Closed-form bounds for a C₂₄H₁₈ hydrocarbon with four hexagons in the Hubbard model

The molecule is C₂₄H₁₈, with the SMILES C=C(C=Cc1ccccc1)c1ccc2c(ccc3ccccc32)c1. Its 24 carbons, numbered in that order, have one π orbital each, and the 27 bonds are 1–2–…–10, 11–12–…–23, 2–11, 5–10, 11–24, 14–23, 15–24 and 18–23. The Hamiltonian is H = −t Σ hᵢⱼ + U Σ nᵢ↑nᵢ↓, where hᵢⱼ = Σσ (c†ᵢσ cⱼσ + h.c.) hops along a bond. Here t = 1 and U = 2, so energies are in units of t.

We bracket E₀, the lowest energy of this finite lattice model with 24 π electrons, from the bond graph and its spectrum. Working figures are rounded, while bounds come from interval arithmetic.

Bounds are rounded outwards (lower ones down, upper ones up), and working figures to the nearest. Gaps and percentages come from the printed bounds.

The graph is bipartite, with the 12 atoms 1, 3, 5, 7, 9, 11, 13, 15, 17, 19, 21 and 23 on one sublattice and 12 on the other, so by Lieb's theorem the ground state has spin 0. Its adjacency matrix A has no zero eigenvalues, and the eigenvalues are ±x, where y = x² solves y¹² − 27y¹¹ + 314y¹⁰ − … + 100 = 0. So x = 2.4596, 2.1943, 2.0738, 1.7545, 1.4987, 1.3687, 1.1690, 1.0788, 1, 0.7394, 0.6055 and 0.4397. Dropping the repulsion gives E₀ ≥ −2Σx ≥ −32.765.

At half filling the repulsion equals Σ(nᵢ − 1)². Give each atom all of its repulsion and half of each hop. Its d neighbours act as one orbital with hopping √d/2, so that star's lowest energy is 0.5 − √(0.25 + d). With one of degree 1, 16 of degree 2 and seven of degree 3, E₀ ≥ −0.6181 − 16×1.0000 − 7×1.3028 = −25.7377.

Langer and Mattis's bound splits H − 12 by spin, into two copies of Tσ + 0.5Σsᵢ(nᵢσ − ½), where Tσ is one spin's hopping and sᵢ = 2nᵢ,−σ − 1 = ±1 is conserved. With s the diagonal matrix of those signs, each is at least −½tr√(A² + 0.25 − 0.5(As + sA)). Changing sign on one sublattice reverses only the last term, so by concavity it can be dropped:
E₀ ≥ 12 − tr√(A² + 0.25) ≈ 12 − 2(2.5099 + 2.2505 + 2.1332 + 1.8244 + 1.5799 + 1.4572 + 1.2714 + 1.1890 + 1.1180 + 0.8926 + 0.7853 + 0.6658) = −23.3544, and the certified bound is E₀ ≥ −23.355.

From above, the free determinant has double occupancy 1/4 on each atom, so E₀ ≤ 12 − 2Σx ≤ −20.764. A self-consistent unrestricted determinant reaches −20.783, with |n↑ − n↓| = 0.49 (1), 0.32 (4), 0.27 (3), 0.24 (2), 0.14 (6, 10, 24), 0.13 (8), 0.10 (5, 7, 9, 12), 0.09 (11), 0.08 (13), 0.07 (14, 16, 17), 0.05 (15, 22), 0.04 (19, 20, 21, 23) and 0.03 (18) on the atoms in brackets.

The free determinant Φ can also be mixed with Σ(nᵢ↑ − ½)(nᵢ↓ − ½)Φ. Φ's bond orders pᵢⱼ = (sign A)ᵢⱼ run from 0.370 on 2–11 to 0.814 on 3–4. Before rounding, they have Σp⁴ = 4.511 over all pairs and Σp³ = 6.629 over bonds. By Wick's theorem the new state has norm² v = (24 + 2×4.511)/16 = 2.064, and lies (32.764 + 2×6.629)/(4v) = 5.574 above Φ. This two-state mixture has about −20.764 + 2.787 − √(2.787² + 4v), and gives E₀ ≤ −21.979.

With the two-state mixture, −23.355 ≤ E₀ ≤ −21.979, a gap of 6.3% of that state's binding energy from separate atoms. Redoing the closed-form constructions at other U gives:

U | E₀ ≥ | ≤ free determinant | ≤ two-state mixture | gap to the best of these
0.25 | −31.309 | −31.264 | −31.287 | 0.070%
0.5 | −29.941 | −29.764 | −29.855 | 0.29%
1 | −27.456 | −26.764 | −27.112 | 1.3%
3 | −20.160 | −14.764 | −17.109 | 18%
4 | −17.628 | −8.764 | −12.363 | 43%